LiH₃⁵⁺ as an irregular planar cluster: a lower bound from the local energy, built term by term

An electron moves around these fixed nuclei, with positions (x, y, z) in bohr:
  1: charge 3 at (−0.09, 0, 0)
  2: charge 1 at (0.55, −0.38, 0)
  3: charge 1 at (1.3, 0.01, 0)
  4: charge 1 at (0.52, 0.34, 0)
E is the ground-state energy. In atomic units, without the constant repulsion between the nuclei, H = −∇²/2 + V, where V is the sum over the nuclei of −(charge)/(distance from the nucleus). Write Δ for ∇².
A variational calculation with many Gaussians gives E ≈ −8.151 (computed). The task is to prove a lower bound without a basis set.

Terms that are alike share a coefficient, and are written as sums:
  Σ is over all the nuclei
  Σ_A is over nucleus 1
  Σ_B is over nucleus 2
  Σ_C is over nucleus 3
  Σ_D is over nucleus 4
  Σ_K is over the pair (1, 4), 0.70 apart
  Σ_L is over the pair (2, 4), 0.72 apart
  Σ_M is over the pair (1, 2), 0.74 apart
  Σ_N is over the pair (2, 3), 0.85 apart
  Σ_O is over the pair (3, 4), 0.85 apart
  Σ_T is over the triple (1, 2, 4)
  Σ_U is over the triple (2, 3, 4)
Inside a sum, a, b and d are the electron's distances from the first, second and third nucleus. So |∇a| = 1 and Δa = 2/a, and c = ∇a·∇b is the cosine of the angle between the directions to the two nuclei. Also r² = x² + y² + z².

The local energy of φ = exp(−S) is
  W = Hφ/φ = V + ΔS/2 − |∇S|²/2.
For any state ψ, integration by parts gives ⟨ψ|H − W|ψ⟩ = ∫|∇ψ − ψ∇φ/φ|²/2 ≥ 0, so E ≥ inf W (Barta's inequality). Here S must be finite inside the region. It may have cusps, but no kink across a surface, which would add a delta function to W. W is concave in the coefficients of S, so optimizing them is a convex problem with one constraint for each configuration, and only a few constraints are active. Adding a multiple of f to S changes W at the rate Δf/2 − ∇S·∇f. It can raise the best bound by at most its coefficient times the sum of these rates, weighted by the active constraints' Lagrange multipliers. Limits are for ε → 0⁺. Where W diverges, the constraint is that its leading coefficient is not negative, and the rates are those of that coefficient. The rates use the printed coefficients. Multipliers and optimized values are only computed. The multipliers add up to 1, apart from those where W diverges, and negligible ones are left out. “Proved” means that W ≥ the bound was verified for all configurations by interval arithmetic on boxes, with 1/r as a coordinate far away, and with each pole bounded through its coefficient. Proved bounds are rounded down, and the gaps and their percentages come from the bounds and E as printed.

Start with S = α Σ_A(a) + β Σ_B(a) + γ Σ_C(a) + δ Σ_D(a), a product of orbitals on all the nuclei. W's poles at the nuclei must not be negative, so α ≥ 3, β ≥ 1, γ ≥ 1 and δ ≥ 1. But far away all the ∇a are parallel, so |∇S|² tends to at least 36, and the best bound is only −18. S needs each cusp only near its own nucleus.

Each new term comes from a scan of simple ones, with additive constants sized from the variational calculation. Every candidate in turn is added, with all the coefficients roughly optimized, and one is picked by how close its bound comes to the computed E, with a penalty for a long formula. The other candidates shown are sampled afterwards, favouring those that gain, but leaving out any that beat it or nearly tie. Pairs of the candidates shown are tried too, though some may be skipped. A pair is kept only if it looks clearly better than those tried that include the term picked and have no tiny coefficient. The search also tries dropping a term that it added earlier, or changing any additive constant in it. These tries are reported only when they are adopted.

Round 1. About 420 candidates are tried for a term ηf, including these:
  f = Σ_K(a/(0.5 + b)), Δf = Σ_K(2/(a(0.5 + b)) − 2a/(b(0.5 + b)²) − 2c/(0.5 + b)² + 2a/(0.5 + b)³).
  f = Σ_T(1/(a + b + d)).
  f = ln(0.03 Σ_A(exp(−1.5a)) + Σ_B(exp(−1.5a)) + Σ_C(exp(−1.5a)) + Σ_D(exp(−1.5a))).
  f = Σ_U(abd/(a + b + d)³).
  f = z²/(0.05 + r²), Δf = 2/(0.05 + r²) − 14z²/(0.05 + r²)² + 8r²z²/(0.05 + r²)³.
  f = ln(Σ_A(exp(−2.5a)) + Σ_B(exp(−2.5a)) + Σ_C(exp(−2.5a)) + 0.7 Σ_D(exp(−2.5a))).
  f = ln(5 Σ_A(exp(−1.5a)) + Σ_B(exp(−1.5a)) + Σ_C(exp(−1.5a)) + Σ_D(exp(−1.5a))).
With all the coefficients optimized again:
  f | best η | bound
  Σ_K(a/(0.5 + b)) | −0.89 | −12.96
  Σ_T(1/(a + b + d)) | −1.3 | −16.19
  ln(0.03 Σ_A(exp(−1.5a)) + Σ_B(exp(−1.5a)) + Σ_C(exp(−1.5a)) + Σ_D(exp(−1.5a))) | −2.7 | −10.38
  Σ_U(abd/(a + b + d)³) | 13 | −10.41
  z²/(0.05 + r²) | no gain (meaning under about 1% of what is left to gain)
  ln(Σ_A(exp(−2.5a)) + Σ_B(exp(−2.5a)) + Σ_C(exp(−2.5a)) + 0.7 Σ_D(exp(−2.5a))) | −0.71 | −8.64
  ln(5 Σ_A(exp(−1.5a)) + Σ_B(exp(−1.5a)) + Σ_C(exp(−1.5a)) + Σ_D(exp(−1.5a))) | −2.2 | −8.38
Keep ln(5 Σ_A(exp(−1.5a)) + Σ_B(exp(−1.5a)) + Σ_C(exp(−1.5a)) + Σ_D(exp(−1.5a))), so that S = α Σ_A(a) + β Σ_B(a) + γ Σ_C(a) + δ Σ_D(a) + η ln(5 Σ_A(exp(−1.5a)) + Σ_B(exp(−1.5a)) + Σ_C(exp(−1.5a)) + Σ_D(exp(−1.5a))).
With η = −2.16, δ = 0.1, γ = −0.08, β = 0.06 and α = 0.26, E ≥ −8.39 is proved, which leaves a gap of 0.24 to the computed E.
At the optimum, the active constraints are:
  (1) (−0.07, −0.07, 0.28), 0.29 from nucleus 1: multiplier 0.85
  (2) (0.62, 0.47, 0), 0.16 from nucleus 4: multiplier 0.15

Round 2. About 400 candidates are tried for a term ζf, including these:
  f = ln(30 Σ_A(exp(−2.5a)) + Σ_B(exp(−2.5a)) + Σ_C(exp(−2.5a)) + Σ_D(exp(−2.5a))).
  f = (x³ − 3xy²)/(0.05 + r²)², Δf = −36x³/(0.05 + r²)³ + 108xy²/(0.05 + r²)³ + 24r²x³/(0.05 + r²)⁴ − 72r²xy²/(0.05 + r²)⁴.
  f = Σ_T(1/(a + b + d)).
  f = (x³ − 3xy²)/(0.5 + r²)², Δf = −36x³/(0.5 + r²)³ + 108xy²/(0.5 + r²)³ + 24r²x³/(0.5 + r²)⁴ − 72r²xy²/(0.5 + r²)⁴.
  f = Σ_N(ab/(1 + a + b)), Δf = Σ_N(2a/(b(1 + a + b)) + 2b/(a(1 + a + b)) + 2c/(1 + a + b) − 2a(2 + c)/(1 + a + b)² − 2b(2 + c)/(1 + a + b)² + 4ab(1 + c)/(1 + a + b)³).
  f = Σ_B(a²/(1 + a)), Δf = Σ_B(6/(1 + a) − 6a/(1 + a)² + 2a²/(1 + a)³).
  f = x²/(0.5 + r²), Δf = 2/(0.5 + r²) − 14x²/(0.5 + r²)² + 8r²x²/(0.5 + r²)³.
With all the coefficients optimized again:
  f | rates at (1), (2) | weighted sum | best ζ | bound
  ln(30 Σ_A(exp(−2.5a)) + Σ_B(exp(−2.5a)) + Σ_C(exp(−2.5a)) + Σ_D(exp(−2.5a))) | −0.76, 2.9 | −0.21 | −0.28 | −8.352
  (x³ − 3xy²)/(0.05 + r²)² | −2.9, 5.8 | −1.6 | no gain
  Σ_T(1/(a + b + d)) | 0.88, 1.3 | 0.94 | 0.11 | −8.292
  (x³ − 3xy²)/(0.5 + r²)² | −0.11, 2.9 | 0.34 | 0.0088 | −8.379
  Σ_N(ab/(1 + a + b)) | 0.029, −0.0024 | 0.024 | 0.18 | −8.377
  Σ_B(a²/(1 + a)) | 0.33, −0.82 | 0.16 | 0.23 | −8.361
  x²/(0.5 + r²) | 1.6, −1.4 | 1.2 | 0.016 | −8.366
Keep Σ_T(1/(a + b + d)), so that S = α Σ_A(a) + β Σ_B(a) + γ Σ_C(a) + δ Σ_D(a) + η ln(5 Σ_A(exp(−1.5a)) + Σ_B(exp(−1.5a)) + Σ_C(exp(−1.5a)) + Σ_D(exp(−1.5a))) + ζ Σ_T(1/(a + b + d)).
With ζ = 0.11, η = −2.2, δ = 0.16, γ = −0.13, β = 0.13 and α = 0.226, E ≥ −8.297 is proved, which leaves a gap of 0.15.
At the optimum, the active constraints are:
  (1) (−0.18, −0.06, 0.24), 0.26 from nucleus 1: multiplier 0.57
  (2) (0.3, −0.02, 0), 0.39 from nucleus 1: multiplier 0.22
  (3) (0.65, 0.61, 0), 0.30 from nucleus 4: multiplier 0.21

Round 3. About 390 candidates are tried for a term κf, including these:
  f = Σ_M(ln(0.2 + ab)), Δf = Σ_M(2a/(b(0.2 + ab)) + 2b/(a(0.2 + ab)) + 2c/(0.2 + ab) − a²/(0.2 + ab)² − b²/(0.2 + ab)² − 2abc/(0.2 + ab)²).
  f = ln(Σ(exp(−3a))), for which, with m for the sum, ∇m = Σ((−3 exp(−3a))∇a), Δm = Σ((9 − 6/a) exp(−3a)) and Δf = Δm/m − |∇m|²/m².
  f = Σ_D(ln(0.5 + a)), Δf = Σ_D(2/(a(0.5 + a)) − 1/(0.5 + a)²).
  f = Σ_T(ln(a² + b² + d²)).
  f = ln(Σ(1/(2 + a)²)), for which, with m for the sum, ∇m = Σ((−2/(2 + a)³)∇a), Δm = Σ(6/(2 + a)⁴ − 4/(a(2 + a)³)) and Δf = Δm/m − |∇m|²/m².
With all the coefficients optimized again:
  f | rates at (1), (2), (3) | weighted sum | best κ | bound
  Σ_M(ln(0.2 + ab)) | −1.1, 2.4, −4.0 | −0.94 | −0.018 | −8.285
  ln(Σ(exp(−3a))) | 0.657, −2.74, 1.49 | 0.085 | 0.040 | −8.290
  Σ_D(ln(0.5 + a)) | −1.2, 2.8, −0.67 | −0.21 | −0.094 | −8.281
  Σ_T(ln(a² + b² + d²)) | −2.7, 18, −4.6 | 1.5 | 0.026 | −8.271
  ln(Σ(1/(2 + a)²)) | 0.52, −1.5, 0.67 | 0.11 | 0.53 | −8.262
Keep ln(Σ(1/(2 + a)²)), so that S = α Σ_A(a) + β Σ_B(a) + γ Σ_C(a) + δ Σ_D(a) + η ln(5 Σ_A(exp(−1.5a)) + Σ_B(exp(−1.5a)) + Σ_C(exp(−1.5a)) + Σ_D(exp(−1.5a))) + ζ Σ_T(1/(a + b + d)) + κ ln(Σ(1/(2 + a)²)).
With κ = 0.53, ζ = 0.07, η = −2.4, δ = 0.18, γ = −0.02, β = 0.143 and α = 0.16, E ≥ −8.268 is proved, which leaves a gap of 0.12.
At the optimum, the active constraints are:
  (1) (0.11, −0.03, 0.52), 0.56 from nucleus 1: multiplier 0.5
  (2) (0.35, −0.02, 0), 0.40 from nucleus 4: multiplier 0.22
  (3) (−0.23, −0.03, 0), 0.14 from nucleus 1: multiplier 0.2
  (4) (0.59, 0.51, 0), 0.18 from nucleus 4: multiplier 0.07
  (5) (1/ε, 0, 0.1/ε), far away: multiplier 0.01

Round 4. About 390 candidates are tried for a term νf, including these:
  f = Σ_K(ln(0.5 + ab)), Δf = Σ_K(2a/(b(0.5 + ab)) + 2b/(a(0.5 + ab)) + 2c/(0.5 + ab) − a²/(0.5 + ab)² − b²/(0.5 + ab)² − 2abc/(0.5 + ab)²).
  f = Σ_O(a/(0.5 + b)), Δf = Σ_O(2/(a(0.5 + b)) − 2a/(b(0.5 + b)²) − 2c/(0.5 + b)² + 2a/(0.5 + b)³).
  f = Σ_O(a/(1 + b)), Δf = Σ_O(2/(a(1 + b)) − 2a/(b(1 + b)²) − 2c/(1 + b)² + 2a/(1 + b)³).
  f = Σ_M((a − b)⁴), Δf = Σ_M(8(a − b)³/a − 8(a − b)³/b + 24(1 − c)(a − b)²).
  f = ln(Σ_A(exp(−2.5a)) + Σ_B(exp(−2.5a)) + 30 Σ_C(exp(−2.5a)) + Σ_D(exp(−2.5a))).
  f = Σ_O((a − b)⁴), Δf = Σ_O(8(a − b)³/a − 8(a − b)³/b + 24(1 − c)(a − b)²).
With all the coefficients optimized again:
  f | rates at (1), (2), (3), (4), (5) | weighted sum | best ν | bound
  Σ_K(ln(0.5 + ab)) | −1.7, 1.5, 4.5, 2.7, 0 | 0.57 | 0.052 | −8.245
  Σ_O(a/(0.5 + b)) | 0.62, 0.22, −0.093, −0.59, 0 | 0.30 | 0.0056 | −8.261
  Σ_O(a/(1 + b)) | 0.20, 0.62, −0.56, −0.20, 0 | 0.11 | 0.028 | −8.260
  Σ_M((a − b)⁴) | 0.34, 0.015, −6.3, 0.0074, 0 | −1.1 | −0.0093 | −8.258
  ln(Σ_A(exp(−2.5a)) + Σ_B(exp(−2.5a)) + 30 Σ_C(exp(−2.5a)) + Σ_D(exp(−2.5a))) | 1.8, −5.3, −0.018, −1.9, 10 | −0.30 | −0.020 | −8.259
  Σ_O((a − b)⁴) | 1.1, 1.8, −0.30, 2.7, 0 | 1.1 | 0.024 | −8.253
Keep Σ_K(ln(0.5 + ab)), so that S = α Σ_A(a) + β Σ_B(a) + γ Σ_C(a) + δ Σ_D(a) + η ln(5 Σ_A(exp(−1.5a)) + Σ_B(exp(−1.5a)) + Σ_C(exp(−1.5a)) + Σ_D(exp(−1.5a))) + ζ Σ_T(1/(a + b + d)) + κ ln(Σ(1/(2 + a)²)) + ν Σ_K(ln(0.5 + ab)).
With ν = 0.05, κ = 0.64, ζ = 0.06, η = −2.4, δ = 0.17, γ = −0.02, β = 0.1784 and α = 0.128, E ≥ −8.248 is proved, which leaves a gap of 0.097.
At the optimum, the active constraints are:
  (1) (0.09, 0, 0.54), 0.57 from nucleus 1: multiplier 0.51
  (2) (0.28, 0.02, 0), 0.37 from nucleus 1: multiplier 0.2
  (3) (−0.2, 0.09, 0), 0.14 from nucleus 1: multiplier 0.2
  (4) (0.62, −0.52, 0), 0.16 from nucleus 2: multiplier 0.08
  (5) (1/ε, 0, 0.1/ε), far away: multiplier 0.01

Round 5. About 380 candidates are tried for a term τf, including these:
  f = Σ_L(a/(1 + b)), Δf = Σ_L(2/(a(1 + b)) − 2a/(b(1 + b)²) − 2c/(1 + b)² + 2a/(1 + b)³).
  f = Σ_N(ln(a + b)), Δf = Σ_N(2/(a(a + b)) + 2/(b(a + b)) − 2(1 + c)/(a + b)²).
  f = Σ_M(ln(0.5 + ab)), Δf = Σ_M(2a/(b(0.5 + ab)) + 2b/(a(0.5 + ab)) + 2c/(0.5 + ab) − a²/(0.5 + ab)² − b²/(0.5 + ab)² − 2abc/(0.5 + ab)²).
  f = Σ_M(ln(0.05 + ab)), Δf = Σ_M(2a/(b(0.05 + ab)) + 2b/(a(0.05 + ab)) + 2c/(0.05 + ab) − a²/(0.05 + ab)² − b²/(0.05 + ab)² − 2abc/(0.05 + ab)²).
  f = Σ_U(abd/(a + b + d)²).
  f = y/(0.2 + r²)², Δf = 24r²y/(0.2 + r²)⁴ − 20y/(0.2 + r²)³.
With all the coefficients optimized again:
  f | rates at (1), (2), (3), (4), (5) | weighted sum | best τ | bound
  Σ_L(a/(1 + b)) | −0.253, 1.59, −1.14, 1.57, 0 | 0.087 | 0.054 | −8.241
  Σ_N(ln(a + b)) | −0.873, 3.19, −2.25, 2.99, 0 | −0.018 | no gain
  Σ_M(ln(0.5 + ab)) | −1.8, 1.3, 4.8, 4.1, 0 | 0.63 | 0.038 | −8.229
  Σ_M(ln(0.05 + ab)) | −4.7, 2.7, 4.9, 3.6, 0 | −0.59 | no gain
  Σ_U(abd/(a + b + d)²) | −0.13, 0.26, −0.21, 0.40, −0.45 | −0.029 | −0.090 | −8.243
  y/(0.2 + r²)² | 0.018, −5.4, −59, −4.0, 0 | −13 | −0.0012 | −8.236
Keep Σ_M(ln(0.5 + ab)), so that S = α Σ_A(a) + β Σ_B(a) + γ Σ_C(a) + δ Σ_D(a) + η ln(5 Σ_A(exp(−1.5a)) + Σ_B(exp(−1.5a)) + Σ_C(exp(−1.5a)) + Σ_D(exp(−1.5a))) + ζ Σ_T(1/(a + b + d)) + κ ln(Σ(1/(2 + a)²)) + ν Σ_K(ln(0.5 + ab)) + τ Σ_M(ln(0.5 + ab)).
With τ = 0.04, ν = 0.06, κ = 0.78, ζ = 0.04, η = −2.39, δ = 0.2, γ = −0.02, β = 0.179 and α = 0.113, E ≥ −8.232 is proved, which leaves a gap of 0.081.
At the optimum, the active constraints are:
  (1) (0.01, −0.03, 0.42), 0.43 from nucleus 1: multiplier 0.42
  (2) (0.1, 0, 0), 0.19 from nucleus 1: multiplier 0.19
  (3) (−0.3, 0, 0), 0.21 from nucleus 1: multiplier 0.17
  (4) (0.58, 0.57, 0), 0.24 from nucleus 4: multiplier 0.12
  (5) (0.61, −0.55, 0), 0.18 from nucleus 2: multiplier 0.07
  (6) (1/ε, 0, 0.1/ε), far away: multiplier 0.03

Round 6. About 380 candidates are tried for a term ξf, including these:
  f = Σ_A(ln(0.5 + a²)), Δf = Σ_A(6/(0.5 + a²) − 4a²/(0.5 + a²)²).
  f = 1/(0.5 + r²), Δf = 8r²/(0.5 + r²)³ − 6/(0.5 + r²)².
  f = ln(10 Σ_A(exp(−4a)) + Σ_B(exp(−4a)) + Σ_C(exp(−4a)) + Σ_D(exp(−4a))).
  f = ln(30 Σ_A(exp(−6a)) + Σ_B(exp(−6a)) + Σ_C(exp(−6a)) + Σ_D(exp(−6a))).
  f = Σ_K(ab/(0.5 + a + b)), Δf = Σ_K(2a/(b(0.5 + a + b)) + 2b/(a(0.5 + a + b)) + 2c/(0.5 + a + b) − 2a(2 + c)/(0.5 + a + b)² − 2b(2 + c)/(0.5 + a + b)² + 4ab(1 + c)/(0.5 + a + b)³).
  f = ln(Σ(exp(−3a))).
With all the coefficients optimized again:
  f | rates at (1), (2), (3), (4), (5), (6) | weighted sum | best ξ | bound
  Σ_A(ln(0.5 + a²)) | −0.29, 3.8, 2.5, −2.7, −2.7, 0 | 0.51 | 0.0089 | −8.226
  1/(0.5 + r²) | 1.5, −9.5, −0.74, 3.2, 3.1, 0 | −0.70 | −0.0036 | −8.228
  ln(10 Σ_A(exp(−4a)) + Σ_B(exp(−4a)) + Σ_C(exp(−4a)) + Σ_D(exp(−4a))) | 3.4, −11, −4.6, 1.9, −2.0, 16 | −0.88 | −0.030 | −8.214
  ln(30 Σ_A(exp(−6a)) + Σ_B(exp(−6a)) + Σ_C(exp(−6a)) + Σ_D(exp(−6a))) | 4.7, −18, −7.2, 2.1, −5.3, 24 | −2.1 | −0.012 | −8.211
  Σ_K(ab/(0.5 + a + b)) | −0.47, 0.73, 0.38, 0.30, −0.91, −2.0 | −0.082 | −0.057 | −8.227
  ln(Σ(exp(−3a))) | 3.4, −5.5, −1.4, −0.88, −4.0, 12 | 0.12 | 0.018 | −8.228
Keep ln(30 Σ_A(exp(−6a)) + Σ_B(exp(−6a)) + Σ_C(exp(−6a)) + Σ_D(exp(−6a))), so that S = α Σ_A(a) + β Σ_B(a) + γ Σ_C(a) + δ Σ_D(a) + η ln(5 Σ_A(exp(−1.5a)) + Σ_B(exp(−1.5a)) + Σ_C(exp(−1.5a)) + Σ_D(exp(−1.5a))) + ζ Σ_T(1/(a + b + d)) + κ ln(Σ(1/(2 + a)²)) + ν Σ_K(ln(0.5 + ab)) + τ Σ_M(ln(0.5 + ab)) + ξ ln(30 Σ_A(exp(−6a)) + Σ_B(exp(−6a)) + Σ_C(exp(−6a)) + Σ_D(exp(−6a))).
With ξ = −0.012, τ = 0.06, ν = 0.09, κ = 0.9, ζ = 0.02, η = −2.28, δ = 0.205, γ = 0.0027, β = 0.189 and α = 0.16, E ≥ −8.214 is proved, which leaves a gap of 0.063.

In all, S = 0.16 Σ_A(a) + 0.189 Σ_B(a) + 0.0027 Σ_C(a) + 0.205 Σ_D(a) − 2.28 ln(5 Σ_A(exp(−1.5a)) + Σ_B(exp(−1.5a)) + Σ_C(exp(−1.5a)) + Σ_D(exp(−1.5a))) + 0.02 Σ_T(1/(a + b + d)) + 0.9 ln(Σ(1/(2 + a)²)) + 0.09 Σ_K(ln(0.5 + ab)) + 0.06 Σ_M(ln(0.5 + ab)) − 0.012 ln(30 Σ_A(exp(−6a)) + Σ_B(exp(−6a)) + Σ_C(exp(−6a)) + Σ_D(exp(−6a)))
gives E ≥ −8.214. The gap is 0.77% of the binding energy, −E.